Handy–Bessis bounds for the potential −4/r + r⁴ (two dimensions, ℓ = 3)

A particle in two dimensions has H = p² + V(r), with V = −4/r + r⁴ and ħ = 2m = 1. Its angular momentum is ℓ = 3. Bound the lowest level of this sector, E₀.

Bounds, including derived ones, are rounded outwards (lower ones down, upper ones up). Widths come from the printed numbers.

The reduced radial function u obeys −u″ + Uu = Eu, with U = 8.75r⁻² − 4r⁻¹ + r⁴, and vanishes at the origin like r^(7/2). The lowest state has no node, so μₜ = ∫rᵗ Gu dr, with G = r^(7/2), are the moments of a positive measure. For a test function Gh, (H − E)Gh = GR with
  R = −h″ − 7r⁻¹h′ + (r⁴ − 4r⁻¹ − E)h.
At E = E₀, ∫GRu dr = 0. Taking h = rᵗ gives
  μₜ₊₄ − Eμₜ − 4μₜ₋₁ − t(t + 6)μₜ₋₂ = 0
With μ₀ = 1, in terms of E, μ₁, μ₋₁, μ₂ and μ₃,
  μ₄ = E + 4μ₋₁
  μ₅ = 4 + Eμ₁ + 7μ₋₁
  μ₆ = 16 + 4μ₁ + Eμ₂
  μ₇ = 27μ₁ + 4μ₂ + Eμ₃

Their Hankel matrix must be positive, also when weighted by r⁻¹. For instance,
  μ₂μ₄ − μ₃² = Eμ₂ + 4μ₂μ₋₁ − μ₃² ≥ 0
  μ₃μ₅ − μ₄² = −E² + 4μ₃ − 8Eμ₋₁ + Eμ₁μ₃ + 7μ₃μ₋₁ − 16μ₋₁² ≥ 0
Where that fails, some h has R > 0, which the integral above forbids at E₀. At E = 8.7,
  h = r⁴ − 10r³ + 38r² − 64.9r + 42.03
  h′ = 4r³ − 30r² + 76r − 64.9
  h″ = 12r² − 60r + 76
  R = r⁸ − 10r⁷ + 38r⁶ − 64.9r⁵ + 33.33r⁴ + 83r³ − 330.6r² + 682.63r − 714.061 + 286.18r⁻¹
R is positive for r > 0, with minimum 0.18 at r ≈ 1.31. As h > 0 too, the local energy E + R/h exceeds E, and E₀ > 8.7 (Barta).
At E = 9.73,
  h = r⁶ − 13r⁵ + 66.9r⁴ − 168.5r³ + 199.8r² − 67.46r − 35.14
  h′ = 6r⁵ − 65r⁴ + 267.6r³ − 505.5r² + 399.6r − 67.46
  h″ = 30r⁴ − 260r³ + 802.8r² − 1011r + 399.6
  R = r¹⁰ − 13r⁹ + 66.9r⁸ − 168.5r⁷ + 190.07r⁶ + 55.03r⁵ − 706.077r⁴ + 2086.905r³ − 3946.054r² + 4406.6858r − 2585.0478 + 612.78r⁻¹
R is positive for r > 0, with minimum 0.020 at r ≈ 1.57. Here h changes sign at r ≈ 2.39. Kept only where h < 0, so that hR < 0, the test function is a trial state of energy below E, so E₀ < 9.73.
The table has the best bounds found as more moments are used, each with an exactly checked h. Diagonalization guides the search for E. The interval's width is relative to the first excitation energy in this sector, E₁ − E₀ ≈ 10.1.

moments up to | matrix size | E₀ | width | seconds
r⁴ | 3 | none | — | 0.01
r⁶ | 4 | ≥ 6.5 | — | 0.02
r⁸ | 5 | [8.9, 14.2] | 0.52 | 0.03
r¹⁰ | 6 | [9.26, 9.69] | 0.043 | 0.03
r¹² | 7 | [9.575, 9.68] | 0.010 | 0.04
r¹⁴ | 8 | [9.575, 9.5939] | 0.0019 | 0.05
r¹⁶ | 9 | [9.5899, 9.5935] | 3.6×10⁻⁴ | 0.06
r²⁰ | 11 | [9.590615, 9.59074] | 1.2×10⁻⁵ | 0.09
r²⁴ | 13 | [9.5906499, 9.5906538] | 3.9×10⁻⁷ | 0.1
r²⁸ | 15 | [9.5906515, 9.5906517] | 2.0×10⁻⁸ | 0.2

With moments up to r¹⁰: without the matrix weighted by r⁻¹, only E₀ ≥ 7.3 is found. Any positive factor may multiply both the measure and the test function, which changes the recursion. With moments up to r¹⁰, and factors scaled to the diagonalized state's size:

factor | E₀ | width
exp(−r) | [9.51, 9.93] | 0.042
exp(−3r) | [9.37, 9.68] | 0.031
exp(−8r) | [9.33, 11.7] | 0.23
exp(−0.5r²) | [9.570, 9.634] | 0.0063
exp(−r²) | [9.582, 9.606] | 0.0024
exp(−3r²) | [−126.8, 11.7] | 14

With the factor exp(−r²),
  R = −h″ + (4r − 7r⁻¹)h′ + (r⁴ − 4r² + 16 − 4r⁻¹ − E)h
  μₜ₊₄ − 4μₜ₊₂ + [4(t + 4) − E]μₜ − 4μₜ₋₁ − t(t + 6)μₜ₋₂ = 0
At E = 9.5,
  h = r⁴ − 6.4r³ + 13r² − 12.1r + 12.3
  h′ = 4r³ − 19.2r² + 26r − 12.1
  h″ = 12r² − 38.4r + 26
  R = r⁸ − 6.4r⁷ + 9r⁶ + 13.5r⁵ − 17.2r⁴ − 74r³ + 124.9r² − 6.25r − 79.65 + 35.5r⁻¹
R is positive for r > 0, with minimum 0.13 at r ≈ 1.55. Also h > 0, so E₀ > 9.5.
At E = 9.74,
  h = r⁴ + 200r³ − 500r² + 570r − 1300
  h′ = 4r³ + 600r² − 1000r + 570
  h″ = 12r² + 1200r − 1000
  R = r⁸ + 200r⁷ − 504r⁶ − 230r⁵ + 722.26r⁴ + 1368r³ − 2770r² + 2448.2r − 2418 + 1210r⁻¹
R is positive for r > 0, with minimum 26 at r ≈ 1.03. Here h changes sign at r ≈ 2.41, so E₀ < 9.74.

moments up to | E₀ with this factor | width | seconds
r⁴ | none | — | 0.01
r⁶ | [8.3, 9.89] | 0.16 | 0.02
r⁸ | [9.53, 9.70] | 0.017 | 0.03
r¹⁰ | [9.582, 9.606] | 0.0024 | 0.03
r¹² | [9.5883, 9.59113] | 2.8×10⁻⁴ | 0.04
r¹⁴ | [9.590616, 9.59097] | 3.5×10⁻⁵ | 0.05
r¹⁶ | [9.590616, 9.590660] | 4.4×10⁻⁶ | 0.07
r²⁰ | [9.5906513, 9.5906520] | 6.9×10⁻⁸ | 0.1

Together, these bounds put E₀ in [9.5906515, 9.5906517].

Let E* be the lowest level for ℓ = 4. With test functions r^(9/2) exp(−r²) h,
  R = −h″ + (4r − 9r⁻¹)h′ + (r⁴ − 4r² + 20 − 4r⁻¹ − E)h
  μₜ₊₄ − 4μₜ₊₂ + [4(t + 5) − E]μₜ − 4μₜ₋₁ − t(t + 8)μₜ₋₂ = 0
  μ₄ = −20 + E + 4μ₋₁ + 4μ₂
  μ₅ = 4 − 24μ₁ + Eμ₁ + 9μ₋₁ + 4μ₃
  μ₆ = −60 + 4E + 4μ₁ + 16μ₋₁ − 12μ₂ + Eμ₂
At E = 14.1,
  h = r⁴ − 6.2r³ + 12.4r² − 11.6r + 11
  h′ = 4r³ − 18.6r² + 24.8r − 11.6
  h″ = 12r² − 37.2r + 24.8
  R = r⁸ − 6.2r⁷ + 8.4r⁶ + 13.2r⁵ − 16.7r⁴ − 68.58r³ + 105.16r² + 40.16r − 136.7 + 60.4r⁻¹
R is positive for r > 0, with minimum 0.019 at r ≈ 1.56. Also h > 0, so E* > 14.1.
At E = 14.4,
  h = r² − 1.7r − 2.2
  h′ = 2r − 1.7
  h″ = 2
  R = r⁶ − 1.7r⁵ − 6.2r⁴ + 6.8r³ + 22.4r² − 20.32r − 25.52 + 24.1r⁻¹
R is positive for r > 0, with minimum 0.078 at r ≈ 1.17. Here h changes sign at r ≈ 2.56, so E* < 14.4.
Moments up to r²⁰ put E* in [14.1565762, 14.1565770], and E* − E₀ in [4.5659245, 4.5659255].